Ising model on the rectangular lattice, with J₁, J₂, J₄, J₅, J₇ and h

The infinite rectangular lattice consists of the integer points (x, y), with metric R² = x² + 2y². Each site has a spin σ = ±1, and H = Σ J σᵢσⱼ − Σ h σᵢ, counting each pair once, with couplings labelled by symmetry class.

class | R² | example | pairs per site
1 | 1 | (0,0) to (1,0) | 1
2 | 2 | (0,0) to (0,1) | 1
4 | 4 | (0,0) to (2,0) | 1
5 | 6 | (0,0) to (2,1) | 2
7 | 9 | (0,0) to (1,2) | 2

Bound the ground-state energy per site, E₀, for (J₁, J₂, J₄, J₅, J₇, h) = (5, 1, 1, 1, 1, 19), (−4, −1, 1, 1, 1, 1), (3, −1, 1, 1, −1, 8), (−5, 5, 5, 2, 3, 1) and (−3, −2, 1, 2, 3, 15).

With spatial averages M = ⟨σ⟩ and C = ⟨σᵢσⱼ⟩, the energy per site is E = J₁C₁ + J₂C₂ + J₄C₄ + 2J₅C₅ + 2J₇C₇ − hM. An inequality that holds in every state of a small cluster can be averaged over all the cluster's symmetry images. That makes it a linear constraint on these moments in any configuration, periodic or not. Below, a, b, c, … are the values on a cluster's sites, in order, and brackets give the classes of their pairs. Each step adds a constraint that the last optimum violates, and minimizes E again. The steps were picked from a wider search, with the final certificate known.

For (5, 1, 1, 1, 1, 19), E = −19M + 5C₁ + C₂ + C₄ + 2C₅ + 2C₇. Term by term, E ≥ −30 at the moments (M, C₁, C₂, C₄, C₅, C₇) = (1, −1, −1, −1, −1, −1).
On the pair a (0,0), b (1,0) [in class 1], L₁ = ⟨(1−a)(1−b)⟩ = 1 − 2M + C₁ ≥ 0. It was −2 at the last optimum; now linear programming gives E ≥ −20 at (1, 1, −1, −1, −1, −1).
On (0,0), (1,2) [in class 7], L₂ = ⟨(1−a)(1−b)⟩ = 1 − 2M + C₇ ≥ 0. It was −2; now E ≥ −16 at (1, 1, −1, −1, −1, 1).
On (0,0), (2,1) [in class 5], L₃ = ⟨(1−a)(1−b)⟩ = 1 − 2M + C₅ ≥ 0. It was −2; now E ≥ −12 at (1, 1, −1, −1, 1, 1).
On (0,0), (2,0) [in class 4], L₄ = ⟨(1−a)(1−b)⟩ = 1 − 2M + C₄ ≥ 0. It was −2; now E ≥ −11 at (0, −1, −1, −1, −1, −1).
On the straight row a (0,0), b (1,0), c (2,0) [ab, bc in class 1; ac in 4], ⟨(a+b+c)²⟩ = 3 + 4C₁ + 2C₄ ≥ 1, as the sum is odd, so L₅ = 1 + 2C₁ + C₄ ≥ 0. It was −2; now E ≥ −32/3 at (1/3, −1/3, −1, −1/3, −1/3, −1/3).
On (0,0), (0,1) [in class 2], L₆ = ⟨(1−a)(1−b)⟩ = 1 − 2M + C₂ ≥ 0. It was −2/3; now E ≥ −10 at (1/3, −1/3, −1/3, −1/3, −1/3, −1/3).
On the rectangle a (0,0), b (2,0), c (0,1), d (2,1) [ac, bd in 2; ab, cd in 4; ad, bc in 5], ⟨(a+b+c+d−1)²⟩ = 5 − 8M + 4C₂ + 4C₄ + 4C₅ ≥ 1, so L₇ = 1 − 2M + C₂ + C₄ + C₅ ≥ 0. It was −2/3; now E ≥ −19/2 at (1/2, 0, 0, 0, 0, 0).
The certificate is E + 19/2 = 5L₁ + 2L₂ + (5/4)L₃ + (1/4)L₄ + (1/4)L₆ + (3/4)L₇, in which no term is negative. From above, a search of periodic cells suggests σ = −1 only where x − y ≡ 0 mod 4 (4-site cell). Per cell 2 of 4, 2 of 4, 2 of 4, 4 of 8 and 4 of 8 pairs are antiparallel, which matches the optimum, so E₀ = −19/2.
Relative to the ordering energy (a uniformly random configuration’s energy minus this one’s), 19/2, the gap went 216%, 111%, 68%, 26%, 16%, 12%, 5.3%, 0, and dropping one constraint reopens it to 89% (L₁), 26% (L₂), 26% (L₃), 5.3% (L₄), 5.3% (L₆) or 5.3% (L₇). For general couplings the multipliers are J₁ on L₁, 2J₇ on L₂, (4J₅ + h − 2J₁ − 2J₂ − 2J₄ − 4J₇)/4 on L₃, (2J₄ + h − 2J₁ − 2J₂ − 4J₅ − 4J₇)/4 on L₄, (2J₂ + h − 2J₁ − 2J₄ − 4J₅ − 4J₇)/4 on L₆ and (2J₁ + 2J₂ + 2J₄ + 4J₅ + 4J₇ − h)/4 on L₇. Varying h alone, the proof holds for 18 ≤ h ≤ 22. Below 18 the structure is beaten by σ = −1 only where x + y ≡ 0 mod 2 (2-site cell), with moments (0, −1, −1, 1, −1, −1). Above 22 it is beaten by σ = +1 everywhere, with moments (1, 1, 1, 1, 1, 1).

For (−4, −1, 1, 1, 1, 1), E = −M − 4C₁ − C₂ + C₄ + 2C₅ + 2C₇. With L₁ to L₇, E ≥ −10 at (0, 1, 1, −1, −1, −1).
On the sites of L₅, (a−b+c)² ≥ 1 gives L₈ = 1 − 2C₁ + C₄ ≥ 0. It was −2; now E ≥ −8 at (0, 1, 1, 1, −1, −1).
On (0,0), (2,0), (0,1) [ac in 2; ab in 4; bc in 5], (b+c−a)² ≥ 1 gives L₉ = 1 − C₂ − C₄ + C₅ ≥ 0. It was −2; now E ≥ −6 at (0, 1, −1, 1, −1, −1).
On a (1,0), b (2,0), c (0,1), d (−1,−1) [ab in 1; bc, da in 5; cd in 7], one of a = b, b ≠ c, c ≠ d, d ≠ a must fail. Their failure rates obey (1 − C₁)/2 + 2(1 + C₅)/2 + (1 + C₇)/2 ≥ 1, or L₁₀ = 2 − C₁ + 2C₅ + C₇ ≥ 0. It was −2; now E ≥ −16/3 at (0, 1/3, 1, −1/3, −1/3, −1).
On (0,0), (2,0), (1,2) [ab in 4; ac, bc in 7], (a+b+c)² ≥ 1 gives L₁₁ = 1 + C₄ + 2C₇ ≥ 0. It was −4/3; now E ≥ −5 at (0, 1, 0, 1, 0, −1).
The certificate is E + 5 = (1/2)L₂ + (7/4)L₈ + L₉ + (1/2)L₁₀ + (1/4)L₁₁ + (1/2)(1 + C₇). Take σ = −1 only where y ≡ 0, 1 mod 4 (4-site cell). Per cell 0 of 4, 2 of 4, 0 of 4, 4 of 8 and 8 of 8 pairs are antiparallel, which matches the optimum, so E₀ = −5.
Relative to the ordering energy, 5, the gap went 100%, 60%, 20%, 6.7%, 0, and dropping one constraint reopens it to 10% (L₂), 40% (L₈), 20% (L₉), 20% (L₁₀) or 6.7% (L₁₁). As M = −(1/2)L₂ + (1/2)(1 + C₇), any configuration within ε of E₀ has −ε ≤ M ≤ ε.

For (3, −1, 1, 1, −1, 8), E = −8M + 3C₁ − C₂ + C₄ + 2C₅ − 2C₇. With L₁ to L₁₁, E ≥ −23/3 at (1/3, −1/3, 1, −1/3, −1/3, 1).
On the sites of L₁₁, (a+b−c)² ≥ 1 gives L₁₂ = 1 + C₄ − 2C₇ ≥ 0. It was −4/3; now E ≥ −19/3 at (1/3, −1/3, 1, −1/3, −1/3, 1/3).
On a (−1,−1), b (0,0), c (1,0), d (0,1) [bc in 1; bd in 2; ab, cd in a further class 3, with R² = 3; ac in 5; ad in 7], ⟨(a+b+c−d−1)²⟩ = 5 − 4M + 2C₁ − 2C₂ + 2C₅ − 2C₇ ≥ 1, so L₁₃ = 2 − 2M + C₁ − C₂ + C₅ − C₇ ≥ 0. It was −2/3; now E ≥ −17/3 at (1/3, −1/3, 1/3, −1/3, −1/3, 1/3).
On a (1,−1), b (0,0), c (1,0), d (2,0), e (0,1), f (2,1) [bc, cd in 1; ac, be, df in 2; ab, ad, ce, cf in 3; bd, ef in 4; bf, de in 5; ae, af in 7], ⟨(b+c+d+e+f−a−1)²⟩ = 7 − 8M + 4C₁ + 2C₂ + 4C₄ + 4C₅ − 4C₇ ≥ 1, so L₁₄ = 3 − 4M + 2C₁ + C₂ + 2C₄ + 2C₅ − 2C₇ ≥ 0. It was −2/3; now E ≥ −39/7 at (3/7, −1/7, 3/7, −1/7, −1/7, 3/7).
The certificate is E + 39/7 = (11/7)L₁ + (4/7)L₃ + (3/7)L₄ + (2/7)L₁₂ + (8/7)L₁₃ + (1/7)L₁₄. Take σ = −1 only where 2x − y ≡ 0, 1 mod 7 (7-site cell). Per cell 4 of 7, 2 of 7, 4 of 7, 8 of 14 and 4 of 14 pairs are antiparallel, which matches the optimum, so E₀ = −39/7.
Relative to the ordering energy, 39/7, the gap went 38%, 14%, 1.7%, 0, and dropping one constraint reopens it to 21% (L₁), 4.1% (L₃), 7.7% (L₄), 4.1% (L₁₂), 14% (L₁₃) or 1.7% (L₁₄). The simpler choice of σ = −1 only where x ≡ 0 mod 3 (3-site cell) has moments (1/3, −1/3, 1, −1/3, −1/3, −1/3), so the certificate's nonzero terms are L₁₂ = 4/3 and L₁₄ = 4/3, and it lies (2/7)·(4/3) + (1/7)·(4/3) = 4/7 above the lower bound.

For (−5, 5, 5, 2, 3, 1), E = −M − 5C₁ + 5C₂ + 5C₄ + 4C₅ + 6C₇. With L₁ to L₁₄, E ≥ −13 at (−1, 0, −1, −1, −1, 0).
On (0,0), (0,1), (0,2) [ab, bc in 2; ac in a further class 6, with R² = 8], (a+b+c)² ≥ 1 gives 1 + 2C₂ + C₆ ≥ 0. On a (0,0), b (1,0), c (2,0), d (0,1), e (1,2) [ab, bc in 1; ad in 2; bd, de in 3; ac in 4; cd in 5; be in 6; ae, ce in 7], ⟨(a−b+c+d+e)²⟩ = 5 − 4C₁ + 2C₂ + 2C₄ + 2C₅ + 4C₇ − 2C₆ ≥ 1, so 2 − 2C₁ + C₂ + C₄ + C₅ + 2C₇ − C₆ ≥ 0. Adding these two cancels C₆ and leaves L₁₅ = 3 − 2C₁ + 3C₂ + C₄ + C₅ + 2C₇ ≥ 0. It was −2; now E ≥ −10 at (−2/3, 0, −1/3, −1, −1, 0).
On a (0,0), b (1,0), c (2,0), d (0,1), e (1,1), f (2,1), g (1,2), add these lines, whose means follow the arrows:
  −(ab + bc + de + ef) → −4C₁
  2(ad + be + cf) → 6C₂
  2(ac + df) → 4C₄
  2(af + cd) → 4C₅
  2(ag + cg) → 4C₇
  2(dg + fg) − (ae + bd + bf + ce) → 0, in class 3
Over 2⁷ states the least sum is −6, so L₁₆ = 3 − 2C₁ + 3C₂ + 2C₄ + 2C₅ + 2C₇ ≥ 0. It was −2; now E ≥ −31/4 at (1/4, 1/2, 0, 0, −1/2, −1/2).
On a (0,0), b (1,0), c (2,0), d (0,1), e (1,1), f (2,1), g (0,2), k (1,2), add:
  −(ab + bc + de + ef) → −4C₁
  2(ad + cf) + be − ek → 4C₂
  2(ac + df) → 4C₄
  3af + 2cd + fg → 6C₅
  2(ak + ck) → 4C₇
  2(dk + fk) − (ae + bd + bf + ce) → 0, in class 3
  ag − bk → 0, in class 6
Over 2⁸ states the least sum is −6, so L₁₇ = 3 − 2C₁ + 2C₂ + 2C₄ + 3C₅ + 2C₇ ≥ 0. It was −1/2; now E ≥ −38/5 at (1/5, 3/5, −1/5, 1/5, −1/5, −3/5).
On a (0,−1), b (−1,0), c (0,0), d (1,0), e (−1,1), f (0,1), g (1,1), k (0,2), add:
  −(a + b + d + e + g + k) → −6M
  −2(bc + cd + ef + fg) → −8C₁
  3(be + cf + dg) − (ac + fk) → 7C₂
  3(bd + eg) → 6C₄
  3(bg + de) → 6C₅
  2(ae + ag + bk + dk) → 8C₇
  2(ab + ad + ek + gk) − 2(bf + ce + cg + df) → 0, in class 3
Over 2⁸ states the least sum is −11, so L₁₈ = 11 − 6M − 8C₁ + 7C₂ + 6C₄ + 6C₅ + 8C₇ ≥ 0. It was −6/5; now E ≥ −37/5 at (0, 3/5, −1/5, 1/5, −1/5, −3/5).
The certificate is E + 37/5 = (13/30)L₈ + (14/15)L₁₁ + (1/6)L₁₅ + (13/15)L₁₆ + (11/30)L₁₇ + (1/6)L₁₈. Take σ = −1 only where 3x − y ≡ 0, 1, 3, 4, 7 mod 10 (10-site cell). Per cell 2 of 10, 6 of 10, 4 of 10, 12 of 20 and 16 of 20 pairs are antiparallel, which matches the optimum, so E₀ = −37/5.
Relative to the ordering energy, 37/5, the gap went 76%, 35%, 4.7%, 2.7%, 0, and dropping one constraint reopens it to 9.9% (L₈), 23% (L₁₁), 0.90% (L₁₅), 4.8% (L₁₆), 1.6% (L₁₇) or 2.7% (L₁₈). The simpler choice of σ = −1 only where y ≡ 0, 1 mod 4 (4-site cell) has moments (0, 1, 0, 1, 0, −1), so the certificate's nonzero terms are L₁₆ = 1, L₁₇ = 1 and L₁₈ = 1, and it lies (13/15)·1 + (11/30)·1 + (1/6)·1 = 7/5 above the lower bound.

For (−3, −2, 1, 2, 3, 15), E = −15M − 3C₁ − 2C₂ + C₄ + 4C₅ + 6C₇. With L₁ to L₁₈, E ≥ −35/3 at (1/3, 1/3, 1, −1/3, −1/3, −1/3).
On the sites of L₁₃, ⟨(a−b+c+d−1)²⟩ = 5 − 4M − 2C₁ − 2C₂ + 2C₅ + 2C₇ ≥ 1, so L₁₉ = 2 − 2M − C₁ − C₂ + C₅ + C₇ ≥ 0. It was −2/3; now E ≥ −31/3 at (1/3, 1/3, 1/3, −1/3, −1/3, −1/3).
On the sites of L₁₄, ⟨(a+b−c+d+e+f−1)²⟩ = 7 − 8M − 4C₁ + 2C₂ + 4C₄ + 4C₅ + 4C₇ ≥ 1, so L₂₀ = 3 − 4M − 2C₁ + C₂ + 2C₄ + 2C₅ + 2C₇ ≥ 0. It was −2/3; now E ≥ −71/7 at (3/7, 3/7, 3/7, −1/7, −1/7, −1/7).
On a (0,−1), b (1,−1), c (−1,0), d (0,0), e (1,0), f (2,0), g (−1,1), k (0,1), l (1,1), m (2,1), o (0,2), p (1,2), add:
  −4(d + e + k + l) − 12(a + b + c + f + g + m + o + p) → −112M
  4(ab + op) − 4(cd + ef + gk + lm) − 6(de + kl) → −20C₁
  4(cg + dk + el + fm) − 2(ad + be + ko + lp) → 8C₂
  5(ce + df + gl + km) → 20C₄
  5(cl + dm + eg + fk) + 4(af + bc + gp + mo) → 36C₅
  5(al + bk + dp + eo) + 4(ag + bm + co + fp) → 36C₇
  4(ac + bf + go + mp) + ae + bd + kp + lo − 2(ck + dg + em + fl) − 6(dl + ek) → 0, in class 3
Over 2¹² states the least sum is −64, so L₂₁ = 16 − 28M − 5C₁ + 2C₂ + 5C₄ + 9C₅ + 9C₇ ≥ 0. It was −4/7; now E ≥ −151/15 at (7/15, 7/15, 7/15, −1/15, −1/15, −1/15).
The certificate is E + 151/15 = (38/15)L₂ + (8/15)L₃ + (3/10)L₄ + (1/30)L₈ + (34/15)L₁₉ + (2/15)L₂₁. Take σ = −1 only where 4x − y ≡ 0, 1, 4, 5 mod 15 (15-site cell). Per cell 4 of 15, 4 of 15, 8 of 15, 16 of 30 and 16 of 30 pairs are antiparallel, which matches the optimum, so E₀ = −151/15.
Relative to the ordering energy, 151/15, the gap went 16%, 2.6%, 0.76%, 0, and dropping one constraint reopens it to 26% (L₂), 2.6% (L₃), 2.6% (L₄), 0.24% (L₈), 14% (L₁₉) or 0.76% (L₂₁). For general couplings the multipliers are (4J₂ + 11h − 11J₁ − 22J₄ − 44J₅ − 14J₇)/15 on L₂, (4J₂ + 11h − 11J₁ − 22J₄ − 14J₅ − 44J₇)/15 on L₃, (4J₁ − 6J₂ + 8J₄ − 4J₅ − 4J₇ + h)/10 on L₄, (8J₂ + 7h − 22J₁ − 14J₄ − 28J₅ − 28J₇)/30 on L₈, (2J₁ − 13J₂ + 4J₄ + 8J₅ + 8J₇ − 2h)/15 on L₁₉ and (J₁ + J₂ + 2J₄ + 4J₅ + 4J₇ − h)/15 on L₂₁. Varying J₂ alone, the proof holds for −17/8 ≤ J₂ ≤ −3/2. Above −3/2 the structure is beaten by σ = −1 only where y ≡ 0 mod 3 (3-site cell), with moments (1/3, 1, −1/3, 1, −1/3, −1/3).

The searches whose results were kept took 4 s.